Handy–Bessis bounds for the potential −5/r + 0.25r⁴ (four dimensions, ℓ = 2)

A particle in four dimensions has H = ½p² + V(r), with V = −5/r + 0.25r⁴ and ħ = m = 1. Its angular momentum is ℓ = 2. Bound the lowest level of this sector, E₀.

Bounds, including derived ones, are rounded outwards (lower ones down, upper ones up). Widths come from the printed numbers.

The reduced radial function u obeys −0.5u″ + Uu = Eu, with U = 4.375r⁻² − 5r⁻¹ + 0.25r⁴, and vanishes at the origin like r^(7/2). The lowest state has no node, so μₜ = ∫rᵗ Gu dr, with G = r^(7/2), are the moments of a positive measure. For a test function Gh, (H − E)Gh = GR with
  R = −0.5h″ − 3.5r⁻¹h′ + (0.25r⁴ − 5r⁻¹ − E)h.
At E = E₀, ∫GRu dr = 0. Taking h = rᵗ gives
  0.25μₜ₊₄ − Eμₜ − 5μₜ₋₁ − 0.5t(t + 6)μₜ₋₂ = 0
With μ₀ = 1, in terms of E, μ₁, μ₋₁, μ₂ and μ₃,
  μ₄ = 4E + 20μ₋₁
  μ₅ = 20 + 4Eμ₁ + 14μ₋₁
  μ₆ = 32 + 20μ₁ + 4Eμ₂
  μ₇ = 54μ₁ + 20μ₂ + 4Eμ₃

Their Hankel matrix must be positive, also when weighted by r⁻¹. For instance,
  μ₂μ₄ − μ₃² = 4Eμ₂ + 20μ₂μ₋₁ − μ₃² ≥ 0
  μ₃μ₅ − μ₄² = −16E² + 20μ₃ − 160Eμ₋₁ + 4Eμ₁μ₃ + 14μ₃μ₋₁ − 400μ₋₁² ≥ 0
Where that fails, some h has R > 0, which the integral above forbids at E₀. At E = 1.2,
  h = r⁴ − 10.3r³ + 40.3r² − 70.98r + 47.54
  h′ = 4r³ − 30.9r² + 80.6r − 70.98
  h″ = 12r² − 61.8r + 80.6
  R = 0.25r⁸ − 2.575r⁷ + 10.075r⁶ − 17.745r⁵ + 10.685r⁴ + 7.36r³ − 16.86r² + 22.726r − 24.548 + 10.73r⁻¹
R is positive for r > 0, with minimum 0.029 at r ≈ 1.98. As h > 0 too, the local energy E + R/h exceeds E, and E₀ > 1.2 (Barta).
At E = 3,
  h = r⁴ + 300r³ − 2300r² + 5850r − 4950
  h′ = 4r³ + 900r² − 4600r + 5850
  h″ = 12r² + 1800r − 4600
  R = 0.25r⁸ + 75r⁷ − 575r⁶ + 1462.5r⁵ − 1240.5r⁴ − 905r³ + 5380r² − 10100r + 4000 + 4275r⁻¹
R is positive for r > 0, with minimum 15 at r ≈ 1.87. Here h changes sign at r ≈ 2.16. Kept only where h < 0, so that hR < 0, the test function is a trial state of energy below E, so E₀ < 3.
The table has the best bounds found as more moments are used, each with an exactly checked h. Diagonalization guides the search for E. The interval's width is relative to the first excitation energy in this sector, E₁ − E₀ ≈ 4.00.

moments up to | matrix size | E₀ | width | seconds
r⁴ | 3 | none | — | 0.02
r⁶ | 4 | ≥ −8.6 | — | 0.04
r⁸ | 5 | [1.22, 2.7] | 0.37 | 0.04
r¹⁰ | 6 | [1.23, 1.323] | 0.023 | 0.04
r¹² | 7 | [1.3031, 1.322] | 0.0047 | 0.05
r¹⁴ | 8 | [1.3037, 1.3074] | 9.3×10⁻⁴ | 0.06
r¹⁶ | 9 | [1.30634, 1.30697] | 1.6×10⁻⁴ | 0.08
r²⁰ | 11 | [1.306511, 1.306531] | 5.0×10⁻⁶ | 0.1
r²⁴ | 13 | [1.30651910, 1.30651963] | 1.3×10⁻⁷ | 0.2

With moments up to r¹⁰: without the matrix weighted by r⁻¹, only E₀ ≥ 1.18 is found. Any positive factor may multiply both the measure and the test function, which changes the recursion. With moments up to r¹⁰, and factors scaled to the diagonalized state's size:

factor | E₀ | width
exp(−r) | [1.288, 1.38] | 0.023
exp(−3r) | [1.264, 1.336] | 0.018
exp(−8r) | [1.03, 2.5] | 0.37
exp(−0.4r²) | [1.3050, 1.326] | 0.0053
exp(−r²) | [1.3033, 1.313] | 0.0024
exp(−3r²) | [−200.6, 2.5] | 51

With the factor exp(−r²),
  R = −0.5h″ + (2r − 3.5r⁻¹)h′ + (0.25r⁴ − 2r² + 8 − 5r⁻¹ − E)h
  0.25μₜ₊₄ − 2μₜ₊₂ + [2(t + 4) − E]μₜ − 5μₜ₋₁ − 0.5t(t + 6)μₜ₋₂ = 0
At E = 1.302,
  h = r⁶ − 9r⁵ + 34r⁴ − 75r³ + 108.17r² − 97.5r + 68.1
  h′ = 6r⁵ − 45r⁴ + 136r³ − 225r² + 216.34r − 97.5
  h″ = 30r⁴ − 180r³ + 408r² − 450r + 216.34
  R = 0.25r¹⁰ − 2.25r⁹ + 6.5r⁸ − 0.75r⁷ − 22.2595r⁶ − 29.657r⁵ + 309.417r⁴ − 679.85r³ + 716.00266r² − 376.405r + 78.2738 + 0.75r⁻¹
R is positive for r > 0, with minimum 0.0093 at r ≈ 1.33. Also h > 0, so E₀ > 1.302.
At E = 1.326,
  h = r⁴ + 1000r³ − 4740r² + 7860r − 9000
  h′ = 4r³ + 3000r² − 9480r + 7860
  h″ = 12r² + 6000r − 9480
  R = 0.25r⁸ + 250r⁷ − 1187r⁶ − 35r⁵ + 7244.674r⁴ − 3051r³ − 37614.76r² + 78377.64r − 61446 + 17490r⁻¹
R is positive for r > 0, with minimum 17 at r ≈ 1.55. Here h changes sign at r ≈ 3.14, so E₀ < 1.326.

moments up to | E₀ with this factor | width | seconds
r⁴ | none | — | 0.02
r⁶ | [−1.6, 1.66] | 0.82 | 0.04
r⁸ | [1.21, 1.321] | 0.028 | 0.04
r¹⁰ | [1.3033, 1.313] | 0.0024 | 0.05
r¹² | [1.30608, 1.30689] | 2.0×10⁻⁴ | 0.06
r¹⁴ | [1.306496, 1.306527] | 7.8×10⁻⁶ | 0.08
r¹⁶ | [1.30651901, 1.306525] | 1.5×10⁻⁶ | 0.1
r²⁰ | [1.30651933, 1.30651938] | 1.3×10⁻⁸ | 0.1

Perturbation theory about the Coulomb potential −10.5/r, whose lowest state is r^(7/2) exp(−3r), multiplies that state by 1 + h₁ + h₂ + …, with
  h₁ = (142560r − 17325r² − 7700r³ − 3465r⁴ − 1512r⁵)/90720
Its partial sums, of the terms as rounded, compare with the best bounds on E₀ as follows.

order | energy term | sum | (sum − nearer bound)/(E₁ − E₀)
0 and 1 | 439/252 ≈ 1.742 | 1.742 | 0.11
2 | ≈ −2.117 | −0.375 | −0.42
3 | ≈ 23.442 | 23.067 | 5.4
4 | ≈ −535.314 | −512.247 | −130

Let E* be the lowest level for ℓ = 3. With test functions r^(9/2) exp(−r²) h,
  R = −0.5h″ + (2r − 4.5r⁻¹)h′ + (0.25r⁴ − 2r² + 10 − 5r⁻¹ − E)h
  0.25μₜ₊₄ − 2μₜ₊₂ + [2(t + 5) − E]μₜ − 5μₜ₋₁ − 0.5t(t + 8)μₜ₋₂ = 0
  μ₄ = −40 + 4E + 20μ₋₁ + 8μ₂
  μ₅ = 20 − 48μ₁ + 4Eμ₁ + 18μ₋₁ + 8μ₃
  μ₆ = −280 + 32E + 20μ₁ + 160μ₋₁ + 8μ₂ + 4Eμ₂
At E = 3.39,
  h = r⁴ − 9r³ + 27r² − 34.5r + 30
  h′ = 4r³ − 27r² + 54r − 34.5
  h″ = 12r² − 54r + 54
  R = 0.25r⁸ − 2.25r⁷ + 4.75r⁶ + 9.375r⁵ − 31.89r⁴ − 49.49r³ + 247.47r² − 283.545r + 100.8 + 5.25r⁻¹
R is positive for r > 0, with minimum 0.045 at r ≈ 1.97. Also h > 0, so E* > 3.39.
At E = 3.442,
  h = r⁴ + 300r³ − 1350r² + 2090r − 2620
  h′ = 4r³ + 900r² − 2700r + 2090
  h″ = 12r² + 1800r − 2700
  R = 0.25r⁸ + 75r⁷ − 339.5r⁶ − 77.5r⁵ + 2059.558r⁴ − 417.6r³ − 10537.3r² + 19686.22r − 14131.96 + 3695r⁻¹
R is positive for r > 0, with minimum 1.1 at r ≈ 1.49. Here h changes sign at r ≈ 3.13, so E* < 3.442.
Moments up to r²⁰ put E* in [3.43367690, 3.43367699], and E* − E₀ in [2.12715752, 2.12715766].